The equation of state of the Hubbard model on a chain with triangles, pentagons and four sites per cell

Spin-½ electrons move on an infinite one-dimensional lattice with sites A, B, C and D in each cell. Each cell's bonds, with the far end's cell offset in brackets, are of five types:
  α: A–D
  β: B–C, B–C(1)
  γ: B–D, B–D(1)
  δ: C–D
  ζ: A–A(1)
Coordination numbers are 3 for A and C, and 4 for B and D.

  H = −Σ_bonds t T_ij + Σ_sites U d_i,

with T_ij = Σ_σ (c†_iσ c_jσ + h.c.), n_i = n_i↑ + n_i↓ and d_i = n_i↑ n_i↓. Here t = 1 and U = 3. Let e(n) be the ground-state energy per site at n electrons per site. What do bounds on it prove about the chemical potential, the charge gap at n = 1 and phase separation?

Bounds are rounded outwards (lower ones down, upper ones up), and the lines' intercepts down. Percentages come from the printed numbers.

Lower bounds come from Anderson's argument. In a symmetry-averaged state equivalent terms have equal means, so one cell of H − μ Σ n_i has the same mean as any cluster operator h with the same total coefficient for each type of term. That mean is at least the lowest level of h over all particle numbers, or the sum of these if several clusters share h. The coefficients are optimized on the sites A0 B0 C0 D0 (I) and A0 A1 D1 A2 (II), and then on A0 B0 A1 B1 C1 D1 A2, there with T_ij and S_i·S_j allowed on further pairs (S_i the spin at i), in 0.9 s a point. Sites are named by position, so B1 is site B of cell 1. Upper bounds are from matrix-product states of bond dimension up to 56. The gap between the two is given relative to the energy that the upper bound gains over uncorrelated sites, filled at random so as to minimize just the on-site terms.

At n = 1, with sites numbered from 1 as listed, the coefficients on four sites, at μ = 2.33, round to
  h on I = −0.32 T_14 − 2 T_23 − 2 T_24 − T_34 − 0.45 d_1 + 3 d_2 + 3 d_3 + 2.88 d_4 + 0.22 n_1 − 2.33 n_2 − 2.33 n_3 − 2.24 n_4.
  h on II = −0.68 T_23 − (T_12 + T_24)/2 + 0.19(d_1 + d_4)/2 + 3.26 d_2 + 0.12 d_3 − 0.16(n_1 + n_4)/2 − 2.39 n_2 − 0.09 n_3.
With 0, 1, 2, … electrons the lowest levels are about 0.00, −5.68, −10.52, −11.097, −11.096, −11.095, −10.06, −7.97, −4.93 on I; 0.00, −2.75, −3.83, −3.90, −3.967, −3.968, −3.967, −3.22, −1.71 on II. The proved minima give e ≥ [−11.0969 − 3.9685 + 2.33 × 4]/4 ≥ −1.437. A separate certificate, not shown, has less rounded coefficients, and its own minima over all particle numbers give −1.436.

The table's other lower bounds, including all those on 7 sites, come from separate certificates that are not shown. Unless stated otherwise, what follows uses the better lower bound in each row. Each certificate holds at every density, as a line of slope μ below e(n).
n | lower bound, 4 sites | lower bound, 7 sites | upper bound | uncorrelated sites | gap | the better bound's line
1/4 | −0.895 | −0.860 | −0.776 | 0 | 11% | −0.065 − 3.183n
1/2 | −1.627 | −1.402 | −1.174 | 0 | 19% | −0.739 − 1.326n
3/4 | −1.794 | −1.422 | −1.265 | 0 | 12% | −1.829 + 0.542n
1 | −1.436 | −1.054 | −0.919 | 0 | 15% | −2.98 + 1.926n
5/4 | −0.689 | −0.482 | −0.306 | 0.750 | 17% | −4.151 + 2.935n
3/2 | 0.288 | 0.424 | 0.591 | 1.500 | 18% | −6.745 + 4.779n
7/4 | 1.561 | 1.638 | 1.696 | 2.250 | 10% | −7.798 + 5.392n
Exactly, e(0) = 0 and e(2) = 3.

Since e is convex, its slopes on either side of n lie between those of any chords to a lower and a higher density. The best chords give:
  n = 1/4: μ ≥ (−0.860 − 0)/0.25 ≥ −3.44 and μ ≤ (−1.174 + 0.860)/0.25 ≤ −1.25
  n = 1/2: μ ≥ (−1.402 + 0.776)/0.25 ≥ −2.51 and μ ≤ (−1.265 + 1.402)/0.25 ≤ 0.55
  n = 3/4: μ ≥ (−1.422 + 1.174)/0.25 ≥ −1.00 and μ ≤ (−0.919 + 1.422)/0.25 ≤ 2.02
  n = 1: μ ≥ (−1.054 + 1.265)/0.25 ≥ 0.84 and μ ≤ (−0.306 + 1.054)/0.25 ≤ 3.00
  n = 5/4: μ ≥ (−0.482 + 0.919)/0.25 ≥ 1.74 and μ ≤ (0.591 + 0.482)/0.25 ≤ 4.30
  n = 3/2: μ ≥ (0.424 + 0.306)/0.25 ≥ 2.92 and μ ≤ (1.696 − 0.424)/0.25 ≤ 5.09
  n = 7/4: μ ≥ (1.638 − 0.591)/0.25 ≥ 4.18 and μ ≤ (3 − 1.638)/0.25 ≤ 5.45
The charge gap at n = 1, the jump of the slope, is at most 3.00 − 0.84 = 2.16. Chords cannot show that it is positive.

If two densities coexist, e is linear between them. That rules out these pairs, and any that enclose them:
  0 and 1/2: mixed with weights 1/2 and 1/2, they have energy at least −0.701, but e(1/4) ≤ −0.776;
  1/4 and 3/4: mixed with weights 1/2 and 1/2, they have energy at least −1.141, but e(1/2) ≤ −1.174;
  1/2 and 1: mixed with weights 1/2 and 1/2, they have energy at least −1.228, but e(3/4) ≤ −1.265;
  3/4 and 3/2: mixed with weights 1/3 and 2/3, they have energy at least −0.192, but e(5/4) ≤ −0.306;
  1 and 7/4: mixed with weights 1/3 and 2/3, they have energy at least 0.740, but e(3/2) ≤ 0.591;
  3/2 and 2: mixed with weights 1/2 and 1/2, they have energy at least 1.712, but e(7/4) ≤ 1.696.

At a given μ the density minimizes e − μn. A line a + sn and a trial value Φ of e − μn then require a + (s − μ)n ≤ Φ.
  At μ = −1.5 the state with n = 1/2 reaches −0.424, so n ≥ (−0.424 + 0.065)/(−3.183 + 1.5) ≥ 0.21 and n ≤ (−0.424 + 1.829)/(0.542 + 1.5) ≤ 0.69.
  At μ = 0 the state with n = 3/4 reaches −1.265, so n ≥ (−1.265 + 0.739)/(−1.326) ≥ 0.39 and n ≤ (−1.265 + 2.980)/1.926 ≤ 0.90.
  At μ = 2 the state with n = 1 reaches −2.919, so n ≥ (−2.919 + 1.829)/(0.542 − 2) ≥ 0.74 and n ≤ (−2.919 + 4.151)/(2.935 − 2) ≤ 1.32.
  At μ = 3.5 the state with n = 5/4 reaches −4.681, so n ≥ (−4.681 + 2.980)/(1.926 − 3.5) ≥ 1.08 and n ≤ (−4.681 + 6.745)/(4.779 − 3.5) ≤ 1.62.